Casimir inequalities for the spin-½ Heisenberg diamond chain with bonds between its nodes

Each cell n ∈ ℤ has spins aₙ, bₙ and cₙ of length ½ (ħ = 1), and

H = Σₙ [aₙ·bₙ + aₙ·cₙ + bₙ·aₙ₊₁ + cₙ·aₙ₊₁ + 2 bₙ·cₙ + aₙ·aₙ₊₁].

Bound the ground-state energy per cell, e, in exact rationals by adding angular momenta.

Bounds are rounded outwards (lower ones down, upper ones up). The gap and percentages come from the printed bounds.

Averaged over n, let x = ⟨aₙ·bₙ + aₙ·cₙ + bₙ·aₙ₊₁ + cₙ·aₙ₊₁⟩/4, y = ⟨bₙ·cₙ⟩ and z = ⟨aₙ·aₙ₊₁⟩, so that e = 4x + 2y + z. A block here is two groups of spins, with one coupling inside each and one between them. The pairs in a group of total length A add up to [A(A + 1) − Σs(s + 1)]/2, and groups of lengths A ≥ B have a scalar product in [−B(A + 1), AB]. A block's lowest level, averaged over its images under the lattice's symmetries, is a linear inequality on the means, and a linear program combines these.

Single bonds give x ≥ −3/4, y ≥ −3/4 and z ≥ −3/4, so e ≥ −3 − 3/2 − 3/4 = −21/4 = −5.25.

Blocks of three spins:
- (a₁ + b₁ + c₁)² ≥ 3/4 (spin ½ or more) puts its three pairs' sum at or above (3/4 − 3×3/4)/2, so 2x + y ≥ −3/4 (the last optimum had −9/4).
- a₂·(a₁ + a₃) ≥ −½×(1 + 1), so z ≥ −1/2 (was −3/4).
Then e = 2(2x + y) + z ≥ −3/2 − 1/2 = −2. An optimal point is x = 0, y = −3/4, z = −1/2. Such blocks of four, five or six gain nothing in x, y and z alone.

All two-group blocks of up to six among seven consecutive spins (ordered a₁, b₁, c₁, a₂, …), with 9 unknowns, stay at −2.

From above, take products of blocks in which two groups at full length are coupled to their least total spin. The projection theorem gives the moments, and a bond between blocks has their product. Periods of 1, 2 and 3 cells were searched.
- Single spins, repeated every two cells: point a₁, c₁, b₂ up and b₁, a₂, c₂ down. Then x = (−4×1/4 + 4×1/4)/8 = 0, y = −1/4 and z = −1/4, so e ≤ −3/4 = −0.75.
- Pairs, repeated every two cells: couple a₁ with a₂ to a singlet, so that ⟨a₁·a₂⟩ = −3/4; likewise b₁ with c₁; likewise b₂ with c₂. Then x = 0, y = −3/4 and z = (−3/4 + 0)/2 = −3/8, so e ≤ −15/8 = −1.875.
- Up to four spins: nothing lower was found.

Numerically, locally translation-invariant density matrices on 11 spins certify e ≥ −2.00001 (1 s for the best cluster tried), and a matrix-product state of bond dimension 32 certifies e ≤ −1.943 (2 s). The gap between the rational bounds −2 and −15/8 is 0.125, about 6.4% of |e| ≈ 1.943.

The matrix-product state has x = 0.000, y = −0.750 and z = −0.443 (uncertified). Its excess over −2, which includes its own error, is the sum of each inequality's slack times its multiplier:

inequality | slack | multiplier | product
2x + y ≥ −3/4 | 0.000 | 2 | 0.000
z ≥ −1/2 | 0.057 | 1 | 0.057

These products, from the rounded means, add up to 0.057.

With coupling J on the x and z bonds, e = 4Jx + 2y + Jz. Other blocks then matter too:
- (a₁ + b₁ + a₂)² ≥ 3/4 (spin ½ or more) puts its three pairs' sum at or above (3/4 − 3×3/4)/2, so 2x + z ≥ −3/4.
- a₂·(b₁ + c₁ + b₂ + c₂) ≥ −½×(2 + 1), so x ≥ −3/8.

J | optimal x, y, z | e ≥
0 to 1 | 0, −3/4, −1/2 | −3/2 − (1/2)J
1 to 2 | −1/8, −1/2, −1/2 | −1 − J
2 to 8 | −3/8, 0, 0 | −(3/2)J